Magnetization steps of spins 1/2 on a 12-site fragment of the face-centred cubic lattice

All 12 sites have spin s = 1/2. H = Σ J Sᵢ·Sⱼ over 17 bonds:
J = 1 on 1–2, 1–7, 2–7, 2–8, 3–5, 3–9, 4–5, 4–8, 4–9, 4–10, 5–9, 5–11, 6–11, 6–12, 8–9, 8–10, 11–12
Bound the lowest energy E(S) of each total spin. With M the total Sᶻ, which M are provably the ground state's in H − hM?

Bounds on E(S) are rounded outwards (lower ones down, upper ones up), and the largest ε is rounded up. Gaps, steps and percentages come from the printed numbers.

The polarized state has E(6) = 17×0.25 = 4.25. A magnon Σ uᵢS⁻ᵢ lowers this by ε if εuᵢ = Σⱼ J sⱼ(uᵢ − uⱼ). Here Σⱼ J sⱼ is 1 on {1,3,6,7,10,12}, 1.5 on {2,11} and 2 on {4,5,8,9}, which leads to ε(ε − 3/2)³(ε³ − 5ε² + (13/2)ε − 5/4)(ε⁵ − (15/2)ε⁴ + 20ε³ − (89/4)ε² + 9ε − 11/16) = 0. The largest ε is the top root of ε³ − 5ε² + (13/2)ε − 5/4, just under 2.9218. Magnons are bosons whose hard cores and SᶻSᶻ repulsion (J > 0) only raise the energy, so E(6 − k) ≥ 4.25 − 2.9218k, and ε is the saturation field.

For S = 4, split H − 2.5M into solvable pieces, whose minima add up to a lower bound. S(A) sums the spins on the sites A, and a ⊗ b → c gives the sizes of two spins and of their sum. M′ is a piece's own M:
  0.25 S₂·S₈ − 0.25M′ is least at 1/2 ⊗ 1/2 → 0: 0.25×(−0.75) − 0.25×0 = −0.1875; likewise S₅·S₁₁
  0.5 S₃·S₉ − 0.5M′ is least at 1/2 ⊗ 1/2 → 0: 0.5×(−0.75) − 0.5×0 = −0.375; likewise S₄·S₁₀
  0.25 S₄·S₅ − 0.25M′ is least at 1/2 ⊗ 1/2 → 0: 0.25×(−0.75) − 0.25×0 = −0.1875; likewise S₈·S₉
  0.5 S₅·S(3,11) − 0.75M′ is least at 1/2 ⊗ 1 → 1/2: 0.5×(−1) − 0.75×(1/2) = −0.875; likewise S₈·S(2,10)
  0.25 S₅·S(4,11) is least at 1/2 ⊗ 1 → 1/2: 0.25×(−1) = −0.25; likewise S₈·S(2,9)
  0.5 S(1,2,7)² − 1.5M′ is least at spin 1/2: 0.5×0.75 − 1.5×(1/2) = −0.375; likewise S(6,11,12)²
  0.25 S(3,5,9)² − 0.75M′ is least at spin 1/2: 0.25×0.75 − 0.75×(1/2) = −0.1875; likewise S(4,8,10)²
  0.25 S(4,5,9)² − 0.5M′ is least at spin 1/2: 0.25×0.75 − 0.5×(1/2) = −0.0625; likewise S(4,8,9)²
Bonds in several pieces get their full J: 0.5 + 2×0.25 = 1 on 2–8, 4–5; 2×0.5 = 1 on 3–5, 3–9, 4–8, 4–9 (and bonds equivalent by symmetry). The pieces' fields total 1.5 on 1, 6, 7, 12; 1.5 + 0.75 + 0.25 = 2.5 on 2, 11; 2×0.75 + 0.5 = 2 on 3, 10; 0.75 + 3×0.5 + 0.25 = 2.5 on 4, 9; 2×0.75 + 0.5 + 2×0.25 = 2.5 on 5, 8. The field missing on single spins costs at most 4×1×(1/2) + 2×0.5×(1/2) = 2.5. Subtract the squares' s(s+1) terms, 4.5. The sum is −2×0.1875 − 2×0.375 − 2×0.1875 − 2×0.875 − 2×0.25 − 2×0.375 − 2×0.1875 − 2×0.0625 − 2.5 − 4.5 = −12, so at M = S, E(S) ≥ −12 + 2.5S.

A moment bound minimizes ⟨H⟩ requiring only ⟨O†O⟩ ≥ 0 for spin polynomials O of a given degree (at degree 3, scalars and vectors on connected sites), and that S² acts as S(S+1) in the moments used. From degree 2 it also uses two facts about a sector's lowest state: ⟨[H, Sᵢ·Sⱼ×Sₖ]⟩ = 0, and ⟨[O, [H, O]]⟩ ≥ 0 for O = Σ c Sᵢ·Sⱼ. At S = 4 the sizes are 26 (<0.1 s), 430 (0.5 s) and 813 (1 s) moments. Certified bounds on E(S), with the pieces retuned for each S:
S | multiplets | magnons ≥ | pieces ≥ | degree 1 ≥ | degree 2 ≥ | degree 3 ≥ | trial ≤
5 | 11 | 1.328 | 1.000 | −3.065 | 1.328 | 1.328 | 1.329
4 | 54 | −1.594 | −2.000 | −4.737 | −1.103 | −1.074 | −1.070
3 | 154 | −4.516 | −3.973 | −6.017 | −2.774 | −2.671 | −2.648
2 | 275 | −7.438 | −5.375 | −6.843 | −4.020 | −3.927 | −3.904
1 | 297 | −10.359 | −5.500 | −7.372 | −4.694 | −4.646 | −4.644
0 | 132 | −13.281 | −5.500 | −7.581 | −4.907 | −4.905 | −4.904

Relative to the spectrum's width, about 4.25 + 4.904 = 9.154, the worst gaps to the trial energies are 92% for magnons (at S = 0), 16% for pieces (at S = 2), 48% for degree 1 (at S = 5), 1.4% for degree 2 (at S = 3) and 0.25% for degree 3 (at S = 2).

M = S is lowest wherever its trial energy − hS is below the lower bound − hS′ of every other spin S′. That proves these steps below saturation:
  M = 0 between h = 0 and −4.646 + 4.904 = 0.258
  M = 1 between h = −4.644 + 4.905 = 0.261 and −3.927 + 4.644 = 0.717
  M = 2 between h = −3.904 + 4.646 = 0.742 and −2.671 + 3.904 = 1.233
  M = 3 between h = −2.648 + 3.927 = 1.279 and −1.074 + 2.648 = 1.574
  M = 4 between h = −1.07 + 2.671 = 1.601 and 1.328 + 1.07 = 2.398
  M = 5 between h = 1.329 + 1.074 = 2.403 and 4.25 − 1.329 = 2.921
The widest of these, at 2/3 of the full M, spans 27% of the saturation field.